Is there a gap in a four-state chain with the moves 02 ↔ 20, 21 ↔ 30 and 23 ↔ 31?

Each site of an infinite chain has the states |0⟩, |1⟩, |2⟩, |3⟩, and H = Σhᵢ, where hᵢ acts on 2 consecutive sites as P₁ + P₂ + P₃ + P₄, with orthogonal projectors on
P₁: |02⟩ − 2|20⟩
P₂: 2|21⟩ − 3|30⟩
P₃: |23⟩ − |31⟩
P₄: |22⟩
Bound Δ, the infimum of the positive spectrum over all finite defects and domain walls between zero-energy states.

All bounds are rounded outwards (lower ones down, upper ones up). The percentage width comes from the printed bounds.

The moves conserve the count N(1) + N(2) + 2N(3). Up to period 3, the repeating patterns on which no term acts are 0, 1, 3, 01, 001 and 011.

Upper bounds. H maps a finite defect in such patterns only to other shapes and positions of it, and any positive level among these is at least Δ. A search of hundreds of defects for low levels gave these examples:
- …333 1 000…, …333 23 000… and …333 221 000… form a closed class, which stays in place. On it 26H = [[13,−13,0], [−13,31,−12], [0,−12,34]]. Here the lowest level is (26 − √442)/26 ≤ 0.1914.
- …111 22 333…, …111 231 333… and …111 311 333… form a closed class, which stays in place. On it 2H = [[3,−1,0], [−1,2,−1], [0,−1,1]]. Here the lowest level is (2 − √3)/2 ≤ 0.1340.
- …111 0022 333… belongs to a closed class of 10 shapes, which stays in place. Here the lowest level is at most 0.1288.
- …000 22 333… reaches more than 1000 shapes. Keeping 3, 10, 40, 200, 1000 of them, always adding the narrowest neighbour (widths up to 3, 5, 9, 20, 45), and minimizing ⟨H²⟩/⟨H⟩, which ignores zero modes, gives Δ ≤ 1.24, 0.201, 0.12712, 0.12660, 0.12660.

On 3 sites, h₁+h₂ splits the strings on which it acts into connected classes:
002 020 200: [[1,−2,0], [−2,5,−2], [0,−2,4]]/5, eigenvalues 0, 3/5, 7/5
021 030 201: [[33,−30,−26], [−30,45,0], [−26,0,52]]/65, characteristic polynomial x(65x² − 130x + 61), eigenvalues 0, (65 − 2√65)/65, (65 + 2√65)/65
022 202 220: [[6,−2,0], [−2,5,−2], [0,−2,9]]/5, eigenvalues 3/5, 7/5, 2
023 031 203: [[7,−5,−4], [−5,5,0], [−4,0,8]]/10, characteristic polynomial x(10x² − 20x + 9), eigenvalues 0, (10 − √10)/10, (10 + √10)/10
102 120 (and 9 more with this spectrum): [[1,−2], [−2,4]]/5, eigenvalues 0, 1
122 (and 1 more with this spectrum): 1
212 302 320: [[20,−30,0], [−30,58,−26], [0,−26,52]]/65, characteristic polynomial x(65x² − 130x + 56), eigenvalues 0, (65 − 3√65)/65, (65 + 3√65)/65
221 230 310: [[34,−12,0], [−12,31,−13], [0,−13,13]]/26, characteristic polynomial (x − 1)(26x² − 52x + 9), eigenvalues (26 − √442)/26, 1, (26 + √442)/26
222: 2
223 231 311: [[3,−1,0], [−1,2,−1], [0,−1,1]]/2, characteristic polynomial (x − 1)(4x² − 8x + 1), eigenvalues (2 − √3)/2, 1, (2 + √3)/2

Lower bounds. Let εₘ be the least nonzero level of m consecutive terms with open ends. Terms more than 1 apart commute, so their products are ≥ 0, and ‖h‖ ≤ 1. Squaring the block and adding its translates, as Knabe did, then gives Δ ≥ (mεₘ − 1)/(m − 1), which no length below makes positive. More flexibly, a semidefinite program makes Σᵢⱼhᵢhⱼ/(m − |i − j|) − γΣhᵢ/m + Y⊗1 − 1⊗Y ≥ 0 on the block, where Y acts on the excited states of m − 1 terms, within each class of strings that they connect. Over all translates Y cancels and only distant products are missing, so H² ≥ γH and Δ ≥ γ.
m | largest matrix | εₘ ≥ | in the class of | unknowns in Y | γ | seconds
2 | 3 | 0.1339 | 223 | 4 | fails (≈ −0.40) | 0.04
3 | 6 | 0.1316 | 0223 | 43 | 0.100 | 0.3
4 | 10 | 0.1287 | 00223 | 318 | 0.1250 | 1
5 | 20 | 0.1275 | 000223 | 2066 | 0.12647 | 9

What mattered at m = 4. Each version of that inequality is limited by a worst block state (uncertified), whose products at distance 0, 1, … add up to about the best γ, in units of its energy. With Y = 0 it has 14, 29, 36, 21% of its energy on successive terms (averaged over degenerate states), whereas Y forces equal shares.
version | % of its energy in the leading parts of h | products by distance | γ
Y = 0 | P₃: 67, P₄: 33 | 1.000, −1.155, ≈0, ≈0 | none
no products beyond distance 1 | P₃: 57, P₄: 25, P₂: 13, P₁: 5 | 1.000, −1.088 | none
full | P₃: 55, P₄: 38, P₁: 7 | 1.000, −0.911, 0.035, 0.001 | 0.1250

So 0.12647 ≤ Δ ≤ 0.12660, a width of 0.10% of the upper bound.